BeC₃²¹⁺ as an irregular planar cluster: a two-sided bound from Temple's inequality, with the next level bounded by Sturmians

An electron moves around these fixed nuclei, with positions (x, y, z) in bohr:
  1: charge 4 at (−0.29, 0.02, 0)
  2: charge 6 at (−0.04, −0.12, 0)
  3: charge 6 at (−0.03, 0.12, 0)
  4: charge 6 at (0.16, 0.01, 0)
E is the ground-state energy. In atomic units, without the constant repulsion between the nuclei, H = −∇²/2 + V, where V is the sum over the nuclei of −(charge)/(distance from the nucleus). Write Δ for ∇².
A variational calculation with many Gaussians gives E ≈ −89.52 (computed). It guides the search, but the proof does not rely on it. The task is to bound E from both sides, without a basis set. Proved bounds are rounded outwards at each step, and the window comes from the printed bounds.

Let E₁ be the next level among states that are even in z, as the lowest one is. On these states (H − E)(H − E₁) ≥ 0, as no level lies between. For a trial state with mean ⟨H⟩ < E₁ and variance σ² = ⟨H²⟩ − ⟨H⟩², that gives
  ⟨H⟩ − σ²/(E₁ − ⟨H⟩) ≤ E ≤ ⟨H⟩ (Temple's inequality).
E₁ may be replaced by a proved lower bound that is still above ⟨H⟩, but not by a variational estimate, which is too high. So first bound E₁ from below.

Let T = (k² − ∇²)/2. By the Birman–Schwinger principle, H has as many levels below −k²/2 as −kT⁻¹V has eigenvalues above k. For one nucleus of charge Z, that operator's eigenvalues are Z/n, and its eigenfunctions are the Sturmians of shell n, which are hydrogen-like orbitals that all have the exponent k. Keep the shells n ≤ N on each nucleus, and raise its other eigenvalues to Z/(N + 1). In the inner product ⟨f|T|g⟩, that gives
  −kT⁻¹V ≤ C + F,
where the number C is the sum of Z/(N + 1) over the nuclei, and F is the sum of Z(1/n − 1/(N + 1)) times the projection on each shell that is kept. F has finite rank, so its eigenvalues are those of a small matrix of the Sturmians' overlaps. These are polynomials times exponentials, such as (1 + kR) exp(−kR) for two 1s Sturmians a distance R apart. If C plus F's second largest eigenvalue on these states is at most k, then E₁ ≥ −k²/2. Here are the smallest such k, rounded up, as shells are added:
  N | size of the matrix | C | k | F's two largest eigenvalues | −k²/2, rounded down
  1 | 4 | 11.000 | 13.6 | 4.108, 2.557 | −93
  2 | 16 | 7.333 | 11.3 | 7.303, 3.936 | −64
  3 | 40 | 5.500 | 10.9 | 9.185, 5.310 | −60
At k = 10.9, the condition was verified in interval arithmetic, which proves E₁ ≥ −60.

Terms that are alike share a coefficient, and are written as sums:
  Σ is over all the nuclei
  Σ_A is over nucleus 1
  Σ_C is over nucleus 3
  Σ_D is over nucleus 4
  Σ_K is over the pair (3, 4), 0.22 apart
  Σ_L is over the pair (2, 3), 0.24 apart
  Σ_M is over the pair (2, 4), 0.24 apart
  Σ_N is over the pair (1, 2), 0.29 apart
  Σ_O is over the pair (1, 3), 0.28 apart
Inside a sum, a is the electron's distance from the first nucleus and b from the second. So |∇a| = 1 and Δa = 2/a, and c = ∇a·∇b is the cosine of the angle between the directions to the two nuclei. Also r² = x² + y² + z².

Now take ψ = P, with P a combination of Slater-like functions, so that Hψ = VP − ΔP/2. The variance is the mean square of Hψ/ψ − ⟨H⟩, the deviation of the local energy. The tables of regions show where that is large, but do not steer the search. Each round scans a fixed list of functions, with exponents and constants sized from the variational calculation, skipping any that are nearly combinations of those in use. Of the candidates that do not raise ⟨H⟩ too far, it keeps the one that gives the least σ². The others shown are sampled afterwards, favouring a low σ² or ⟨H⟩ but leaving out near-ties with the one kept. These rounds are only computed, and the last state is then treated rigorously.

Using the computed E, draw an exponent at random near 0.9√(−2E), and round it. Start with equal orbitals on all the nuclei, P = Σ(exp(−12a)).
Then ⟨H⟩ ≈ −81.2 and σ² ≈ 2900. Temple's correction is about 2900/21 ≈ 140.

Round 1. The variance comes from these regions:
  region | probability | share of σ² | mean deviation there
  within 0.1 of nucleus 1 | 8% | 45% | 80
  within 0.1 of nucleus 2 | 10% | 15% | 15
  within 0.1 of nucleus 3 | 11% | 13% | 9
  within 0.1 of nucleus 4 | 10% | 16% | 21
  in between | 59% | 11% | −18
  over 0.3 from every nucleus | 2% | under 0.5% | −9
Some of the candidates have these Laplacians:
  f = Σ_D(exp(−12a)/(0.5 + a)), Δf = Σ_D((−24/(a(0.5 + a)) + 144/(0.5 + a) − 2/(a(0.5 + a)²) + 24/(0.5 + a)² + 2/(0.5 + a)³) exp(−12a)).
  f = Σ_M((a + b) exp(−6a − 6b)), Δf = Σ_M((2/a + 2/b − 48 − 12a/b − 12b/a + 72a + 72b − 24c + 72ac + 72bc) exp(−6a − 6b)).
  f = Σ_L((a + b) exp(−6a − 6b)), Δf = Σ_L((2/a + 2/b − 48 − 12a/b − 12b/a + 72a + 72b − 24c + 72ac + 72bc) exp(−6a − 6b)).
  f = Σ_C(a exp(−20a)), Δf = Σ_C((2/a − 80 + 400a) exp(−20a)).
  f = Σ_L(exp(−6a − 6b)), Δf = Σ_L((−12/a − 12/b + 72 + 72c) exp(−6a − 6b)).
With the coefficients that minimize σ² for each of the 90 candidates, the results include:
  function | its coefficient | ⟨H⟩ | σ²
  Σ_D(exp(−12a)/(0.5 + a)) | no gain (meaning under about 1%)
  Σ_M((a + b) exp(−6a − 6b)) | 27 | −85.09 | 337
  Σ_L((a + b) exp(−6a − 6b)) | 28 | −86.98 | 221
  Σ_C(a exp(−20a)) | 9.9 | −82.89 | 2220
  Σ_L(exp(−6a − 6b)) | 17 | −87.25 | 286
Keep Σ_L((a + b) exp(−6a − 6b)). Rounded, P = Σ(exp(−12a)) + 30 Σ_L((a + b) exp(−6a − 6b)).
Then ⟨H⟩ ≈ −86.9 and σ² ≈ 220. Temple's correction is about 220/27 ≈ 8.1.

Round 2. The variance comes from these regions:
  region | probability | share of σ² | mean deviation there
  within 0.1 of nucleus 1 | 3% | 21% | 20
  within 0.1 of nucleus 2 | 9% | 13% | −10
  within 0.1 of nucleus 3 | 9% | 16% | −13
  within 0.1 of nucleus 4 | 5% | 13% | −23
  in between | 70% | 33% | 3
  over 0.3 from every nucleus | 4% | 4% | 14
Some of the candidates have these Laplacians:
  f = x exp(−12√(0.1 + r²))/(0.1 + r²), Δf = (−60x/((0.1 + r²)√(0.1 + r²)) − 10x/(0.1 + r²)² + 144r²x/(0.1 + r²)² + 60r²x/((0.1 + r²)²√(0.1 + r²)) + 8r²x/(0.1 + r²)³) exp(−12√(0.1 + r²)).
  f = Σ_A(exp(−12a)), Δf = Σ_A((144 − 24/a) exp(−12a)).
  f = Σ_N(exp(−6a − 12b)), Δf = Σ_N((−12/a − 24/b + 180 + 144c) exp(−6a − 12b)).
  f = Σ_L(exp(−10a − 10b)), Δf = Σ_L((−20/a − 20/b + 200 + 200c) exp(−10a − 10b)).
  f = Σ_N(exp(−6a − 6b)/(a + b)), Δf = Σ_N((−12/(a(a + b)) − 12/(b(a + b)) + 72(1 + c)/(a + b) − 2/(a(a + b)²) − 2/(b(a + b)²) + 24(1 + c)/(a + b)² + 4(1 + c)/(a + b)³) exp(−6a − 6b)).
  f = Σ_K(exp(−6a − 6b)), Δf = Σ_K((−12/a − 12/b + 72 + 72c) exp(−6a − 6b)).
With the coefficients that minimize σ² for each of the 89 candidates, the results include:
  function | its coefficient | ⟨H⟩ | σ²
  x exp(−12√(0.1 + r²))/(0.1 + r²) | no gain
  Σ_A(exp(−12a)) | −0.72 | −87.84 | 140
  Σ_N(exp(−6a − 12b)) | 2.5 | −86.94 | 207
  Σ_L(exp(−10a − 10b)) | 10 | −87.87 | 121
  Σ_N(exp(−6a − 6b)/(a + b)) | no gain
  Σ_L(exp(−6a − 6b)) | 7.9 | −88.18 | 103
  Σ_K(exp(−6a − 6b)) | 6.1 | −88.27 | 139
Keep Σ_L(exp(−6a − 6b)). Rounded, P = Σ(exp(−12a)) + 20 Σ_L((a + b) exp(−6a − 6b)) + 8 Σ_L(exp(−6a − 6b)).
Then ⟨H⟩ ≈ −88.2 and σ² ≈ 100. Temple's correction is about 100/28 ≈ 3.6.

Round 3. The variance comes from these regions:
  region | probability | share of σ² | mean deviation there
  within 0.1 of nucleus 1 | 2% | 24% | 12
  within 0.1 of nucleus 2 | 12% | 2% | 2.3
  within 0.1 of nucleus 3 | 12% | 2% | −0.7
  within 0.1 of nucleus 4 | 4% | 44% | −30
  in between | 67% | 25% | 1
  over 0.3 from every nucleus | 3% | 3% | 10
Some of the candidates have these Laplacians:
  f = Σ_O(exp(−6a − 6b)), Δf = Σ_O((−12/a − 12/b + 72 + 72c) exp(−6a − 6b)).
  f = Σ_D(exp(−12a)), Δf = Σ_D((144 − 24/a) exp(−12a)).
  f = Σ_N(b² exp(−12a)), Δf = Σ_N((6 − 24b²/a + 144b² − 48bc) exp(−12a)).
  f = Σ_A(a exp(−12a)), Δf = Σ_A((2/a − 48 + 144a) exp(−12a)).
  f = Σ_M(exp(−2.4a − 9.6b)), Δf = Σ_M((−4.8/a − 19.2/b + 5.76(17 + 8c)) exp(−2.4a − 9.6b)).
With the coefficients that minimize σ² for each of the 88 candidates, the results include:
  function | its coefficient | ⟨H⟩ | σ²
  Σ_O(exp(−6a − 6b)) | −0.81 | −88.28 | 102
  Σ_D(exp(−12a)) | 1.4 | −88.81 | 68.6
  Σ_N(b² exp(−12a)) | −5.9 | −88.43 | 76.7
  Σ_A(a exp(−12a)) | 4.2 | −87.91 | 88.7
  Σ_M(exp(−2.4a − 9.6b)) | 4.0 | −89.13 | 48.5
Keep Σ_M(exp(−2.4a − 9.6b)). Rounded, P = Σ(exp(−12a)) + 24 Σ_L((a + b) exp(−6a − 6b)) + 13 Σ_L(exp(−6a − 6b)) + 4 Σ_M(exp(−2.4a − 9.6b)).
Then ⟨H⟩ ≈ −89.1 and σ² ≈ 49. Temple's correction is about 49/29 ≈ 1.7.

Round 4. The variance comes from these regions:
  region | probability | share of σ² | mean deviation there
  within 0.1 of nucleus 1 | 1% | 13% | 2
  within 0.1 of nucleus 2 | 11% | 9% | within ±0.5
  within 0.1 of nucleus 3 | 11% | 16% | −4
  within 0.1 of nucleus 4 | 7% | 22% | −7
  in between | 67% | 36% | 1
  over 0.3 from every nucleus | 3% | 4% | 9
Some of the candidates have these Laplacians:
  f = Σ_N(exp(−10a − 10b)), Δf = Σ_N((−20/a − 20/b + 200 + 200c) exp(−10a − 10b)).
  f = Σ_L(ab exp(−6a − 6b)), Δf = Σ_L((2a/b + 2b/a − 12a(2 + c) − 12b(2 + c) + 2c + 72ab(1 + c)) exp(−6a − 6b)).
  f = Σ_M((a² − b²) exp(−40a)), Δf = Σ_M((−240a + 80b²/a + 1600a² − 1600b² + 160bc) exp(−40a)).
With the coefficients that minimize σ² for each of the 87 candidates, the results include:
  function | its coefficient | ⟨H⟩ | σ²
  Σ_O(exp(−6a − 6b)) | no gain
  Σ_N(exp(−10a − 10b)) | no gain
  Σ_L(ab exp(−6a − 6b)) | −180 | −89.25 | 30.3
  Σ_M((a² − b²) exp(−40a)) | −2.0 | −89.13 | 46.8
  Σ_K(exp(−6a − 6b)) | 5.5 | −89.39 | 26.7
Keep Σ_K(exp(−6a − 6b)). Rounded, P = Σ(exp(−12a)) + 20 Σ_L((a + b) exp(−6a − 6b)) + 13 Σ_L(exp(−6a − 6b)) + 3 Σ_M(exp(−2.4a − 9.6b)) + 5 Σ_K(exp(−6a − 6b)).
Then ⟨H⟩ ≈ −89.38 and σ² ≈ 27. Temple's correction is about 27/29 ≈ 0.93.

Round 5. The variance comes from these regions:
  region | probability | share of σ² | mean deviation there
  within 0.1 of nucleus 1 | 1% | 22% | within ±0.5
  within 0.1 of nucleus 2 | 10% | 19% | −3
  within 0.1 of nucleus 3 | 13% | 12% | 1
  within 0.1 of nucleus 4 | 8% | 11% | −3
  in between | 66% | 31% | 0.4
  over 0.3 from every nucleus | 2% | 5% | 7
Some of the candidates have these Laplacians:
  f = Σ_O((a² − b²) exp(−20a)), Δf = Σ_O((−120a + 40b²/a + 400a² − 400b² + 80bc) exp(−20a)).
  f = Σ_O((b² − a²) exp(−40b)), Δf = Σ_O((80a²/b − 240b − 1600a² + 160ac + 1600b²) exp(−40b)).
  f = Σ_N(exp(−20a − 20b)), Δf = Σ_N((−40/a − 40/b + 800 + 800c) exp(−20a − 20b)).
With the coefficients that minimize σ² for each of the 86 candidates, the results include:
  function | its coefficient | ⟨H⟩ | σ²
  Σ_L(ab exp(−6a − 6b)) | −170 | −89.45 | 13.0
  Σ_O((a² − b²) exp(−20a)) | 4.5 | −89.38 | 17.8
  Σ_O((b² − a²) exp(−40b)) | −0.91 | −89.38 | 26.2
  Σ_N(exp(−20a − 20b)) | no gain
Keep Σ_L(ab exp(−6a − 6b)). Rounded, P = Σ(exp(−12a)) + 60 Σ_L((a + b) exp(−6a − 6b)) + 13 Σ_L(exp(−6a − 6b)) + 5 Σ_M(exp(−2.4a − 9.6b)) + 6 Σ_K(exp(−6a − 6b)) − 170 Σ_L(ab exp(−6a − 6b)).
Then ⟨H⟩ ≈ −89.44 and σ² ≈ 13. Temple's correction is about 13/29 ≈ 0.45.
One more round still finds a gain, but only five rounds were planned, so stop here.

For the last state kept, integration with interval arithmetic on boxes, with separate bounds at the nuclei and far away, gives −89.472 ≤ ⟨H⟩ ≤ −89.412 and σ² ≤ 13.6. Temple's correction is at most 13.6/29.4 ≤ 0.463, which proves −89.935 ≤ E ≤ −89.412, a window of 0.52.